Temple's inequality by Wick ordering in two dimensions

(a) A particle in two dimensions has H = −∇² + V with V = x⁴/2 + x²y²/2 + x² + y² (ħ²/2m = 1). E₀ is its lowest energy. Enclose E₀ from the mean and variance of H in a Gaussian.
(b) As in (a), with V = 2x⁴ + x²y²/2 + x² + y².

Bounds are rounded outwards (lower ones down, upper ones up), and energy variances are rounded up. Gaps and percentages come from the rounded numbers as printed.

(a) The ground state is unchanged by every reversal of coordinates that keeps V; let E₁ be the next such level. With V₀ = x² + y²,
  V − V₀ = x⁴/2 + x²y²/2
V₀'s first such excited state is the one that grows as x² times its Gaussian, at 1 + 1 + 2 + 2 = 6, so E₁ ≥ 6 = ρ. If E₁ ≥ ρ, then (H − E₀)(H − ρ) ≥ 0, so a state of mean energy η < ρ and variance σ² gives Temple's bounds η − σ²/(ρ − η) ≤ E₀ ≤ η.

If a Gaussian φ² gives x the variance α, the Wick powers :x²: = x² − α, :x³: = x³ − 3αx and :x⁴: = x⁴ − 6αx² + 3α² are orthogonal, with ⟨(:xⁿ:)²⟩ = n!αⁿ. Mixed powers are their products. In them, the constant term of Hφ/φ is η and the rest gives σ².

Take φ = e^(−x² − y²/2), with variances (1/4, 1/2). Then
  Hφ/φ = x⁴/2 + x²y²/2 − 3x² + 3
    = (1/2):x⁴: + (1/2):x²y²: − 2:x²: + (1/8):y²: + 77/32
  σ² = (1/2)²(3/32) + (1/2)²(1/16) + 2²(1/8) + (1/8)²(1/2) ≤ 0.547
with 91% of that from :x²:. So η = 77/32 and E₀ ≥ 77/32 − 0.547/(6 − 77/32) > 2.2540.

Take φ = e^(−3x²/4 − 7y²/12), with variances (1/3, 3/7). Then
  Hφ/φ = x⁴/2 + x²y²/2 − 5x²/4 − 13y²/36 + 8/3
    = (1/2):x⁴: + (1/2):x²y²: − (1/28):x²: − (7/36):y²: + 7/3
  σ² = (1/2)²(8/27) + (1/2)²(4/49) + (1/28)²(2/9) + (7/36)²(18/49) ≤ 0.109
with 68% of that from :x⁴:. So η = 7/3 and E₀ ≥ 7/3 − 0.109/(6 − 7/3) = 76019/33000 > 2.3036.

So 2.3036 ≤ E₀ ≤ 2.3334, a gap of 1.3% of the zero-point energy. Numerically (uncertified) E₀ ≈ 2.32311. On the same scale the lower bounds 2.2540 and 2.3036 miss it by 3.0% and 0.84%, and the upper bounds 2.4063 and 2.3334 by 3.6% and 0.44%.

(b) With V₀ = x² + y²,
  V − V₀ = 2x⁴ + x²y²/2
V₀'s first such excited state is the one that grows as x² times its Gaussian, at 1 + 1 + 2 + 2 = 6, so E₁ ≥ 6 = ρ.

Take φ = e^(−x² − y²/2), with variances (1/4, 1/2). Then
  Hφ/φ = 2x⁴ + x²y²/2 − 3x² + 3
    = 2:x⁴: + (1/2):x²y²: + (1/4):x²: + (1/8):y²: + 43/16
  σ² = 2²(3/32) + (1/2)²(1/16) + (1/4)²(1/8) + (1/8)²(1/2) ≤ 0.407
with 92% of that from :x⁴:. So η = 43/16 and E₀ ≥ 43/16 − 0.407/(6 − 43/16) > 2.564.

So 2.564 ≤ E₀ ≤ 2.688, a gap of 4.6% of the zero-point energy. Numerically (uncertified) E₀ ≈ 2.6683. On the same scale the lower bound misses it by 3.9%, and the upper by 0.74%.